Is there a gap in a qubit chain with the moves 010 ↔ 011, 100 ↔ 111 and 101 ↔ 110?

Each site of an infinite chain has the states |0⟩, |1⟩, and H = Σhᵢ, where hᵢ acts on 3 consecutive sites as P₁ + P₂ + P₃ + 2P₄, with orthogonal projectors on
P₁: 3|010⟩ − |011⟩
P₂: 2|100⟩ − |111⟩
P₃: 3|101⟩ − |110⟩
P₄: |001⟩
Bound Δ, the infimum of the positive spectrum over all finite defects and domain walls between zero-energy states.

All bounds are rounded outwards (lower ones down, upper ones up). The percentage width comes from the printed bounds, as does the percentage after “at least”, which is rounded down.

Up to period 3, the repeating pattern on which no term acts is 0.

Upper bounds. H maps a finite defect in such patterns only to other shapes and positions of it, and any positive level among these is at least Δ. A search of hundreds of defects for low levels gave this example:
- …000 1000011 000… reaches more than 1000 shapes. Keeping 3, 10, 40, 200, 1000 of them, always adding the narrowest neighbour (widths up to 7, 7, 7, 9, 11), and minimizing ⟨H²⟩/⟨H⟩, which ignores zero modes, gives Δ ≤ 6.59, 2.84, 2.54, 2.52, 2.52.

On 4 sites, h₁+h₂ splits the strings on which it acts into connected classes:
0001: 2
0010 0011: [[29,−3], [−3,21]]/10, eigenvalues 2, 3
0100 0101 0110 0111: [[17,0,−3,−4], [0,18,−3,−3], [−3,−3,2,0], [−4,−3,0,3]]/10, characteristic polynomial 5000x⁴ − 20000x³ + 22200x² − 4400x + 9, eigenvalues 0.00207, 0.249, 1.75, 2.00
1000 1001 1010 1011 1100 1101 1110 1111: [[8,0,0,0,0,0,−4,0], [0,28,0,0,0,0,0,−4], [0,0,18,−3,−3,0,0,0], [0,0,−3,10,0,−3,0,0], [0,0,−3,0,9,0,0,−4], [0,0,0,−3,0,10,−3,0], [−4,0,0,0,0,−3,3,0], [0,−4,0,0,−4,0,0,4]]/10, eigenvalues 0.000371, 0.119, 0.674, 0.973, …

On 5 sites, h₁+h₂+h₃ has these classes:
00001: 2
00010 00011: [[29,−3], [−3,21]]/10, eigenvalues 2, 3
00100 00101 00110 00111: [[37,0,−3,−4], [0,38,−3,−3], [−3,−3,22,0], [−4,−3,0,23]]/10, eigenvalues 2.00, 2.25, 3.75, 4.00
01000 01001 01010 01011 01100 01101 01110 01111: [[17,0,0,0,−3,0,−4,0], [0,37,0,0,0,−3,0,−4], [0,0,27,−3,−3,0,−3,0], [0,0,−3,19,0,−3,0,−3], [−3,0,−3,0,10,0,0,−4], [0,−3,0,−3,0,11,−3,0], [−4,0,−3,0,0,−3,4,0], [0,−4,0,−3,−4,0,0,5]]/10, eigenvalues 0.0839, 0.241, 0.974, 1.19, …
the 16 strings connected to 10000: eigenvalues 0.131, 0.201, 0.627, 0.668, …

A short certificate, checked exactly, is M = −0.05{h₂,h₃} + 0.4{h₃,h₄} + 0.65{h₄,h₅} + 0.3{h₁,h₃} + 0.4{h₂,h₄} + 0.3{h₃,h₅} + 0.07{h₁,h₄} + 0.93{h₂,h₅} + {h₁,h₅} + ΣᵢΣ_P aᵢ(P) g(P) Pᵢ ≥ 0, where h = Σg(P) P:
projector | g | a₁, a₂, a₃, a₄, a₅ | g − Σa
P₁ | 1 | 0.4, −0.05, −0.2, 0, 0.32 | 0.53
P₂ | 1 | 0.09, 0.26, 0.27, 0.15, −0.3 | 0.53
P₃ | 1 | −0.04, 0.25, 0.2, 0.2, −0.14 | 0.53
P₄ | 2 | −0.06, 0.2, 0.2, 0.7, 0.43 | 0.53
The anticommutators have total weight 1 at each distance up to 4, as in H², and farther terms commute and have products ≥ 0. So the translates of M add up to at most H² − 0.53H, and Δ ≥ 0.53.

Lower bounds. Let εₘ be the least nonzero level of m consecutive terms with open ends. Terms more than 2 apart commute, so their products are ≥ 0, and ‖h‖ ≤ 2. Squaring the block and adding its translates, as Knabe did, then gives Δ ≥ (mεₘ − 2² × 2)/(m − 2), which no length below makes positive. More flexibly, a semidefinite program makes Σᵢⱼhᵢhⱼ/(m − |i − j|) − γΣhᵢ/m + Y⊗1 − 1⊗Y ≥ 0 on the block, where Y acts on the excited states of m − 1 terms, within each class of strings that they connect. Over all translates Y cancels and only distant products are missing, so H² ≥ γH and Δ ≥ γ.
m | largest matrix | εₘ ≥ | in the class of | unknowns in Y | γ | seconds
3 | 16 | 0.0839 | 01000 | 50 | 0.546 | 0.05
4 | 32 | 0.1587 | 010000 | 186 | 0.832 | 0.06
5 | 64 | 0.2735 | 0100000 | 714 | 1.10 | 0.3
6 | 128 | 0.3634 | 01000000 | 2794 | 1.36 | 5
7 | 256 | 0.4228 | 100000000 | – | not run | 0.2

What mattered at m = 5. Each version of that inequality is limited by a worst block state (uncertified), whose products at distance 0, 1, … add up to about the best γ, in units of its energy. With Y = 0 it has 6, 29, 43, 13, 9% of its energy on successive terms, whereas Y forces equal shares.
version | % of its energy in the leading parts of h | products by distance | γ
Y = 0 | P₂: 57, P₄: 18, P₃: 14, P₁: 11 | 1.180, −0.854, −0.379, 0.033, 0.004 | none
no products beyond distance 2 | P₂: 42, P₄: 33, P₃: 25, the rest: <1 | 1.324, −0.775, 0.049 | 0.597
full | P₂: 43, P₄: 36, P₃: 21, the rest: <1 | 1.364, −0.809, 0.139, 0.247, 0.164 | 1.10

So 1.36 ≤ Δ ≤ 2.52, a width of 46% of the upper bound. The level ε₇ ≤ 0.4229, with 27, 8, 44, 4, 14, 1, 2% of its energy on successive terms, lies at least 68% below Δ: the ends put it inside the bulk gap.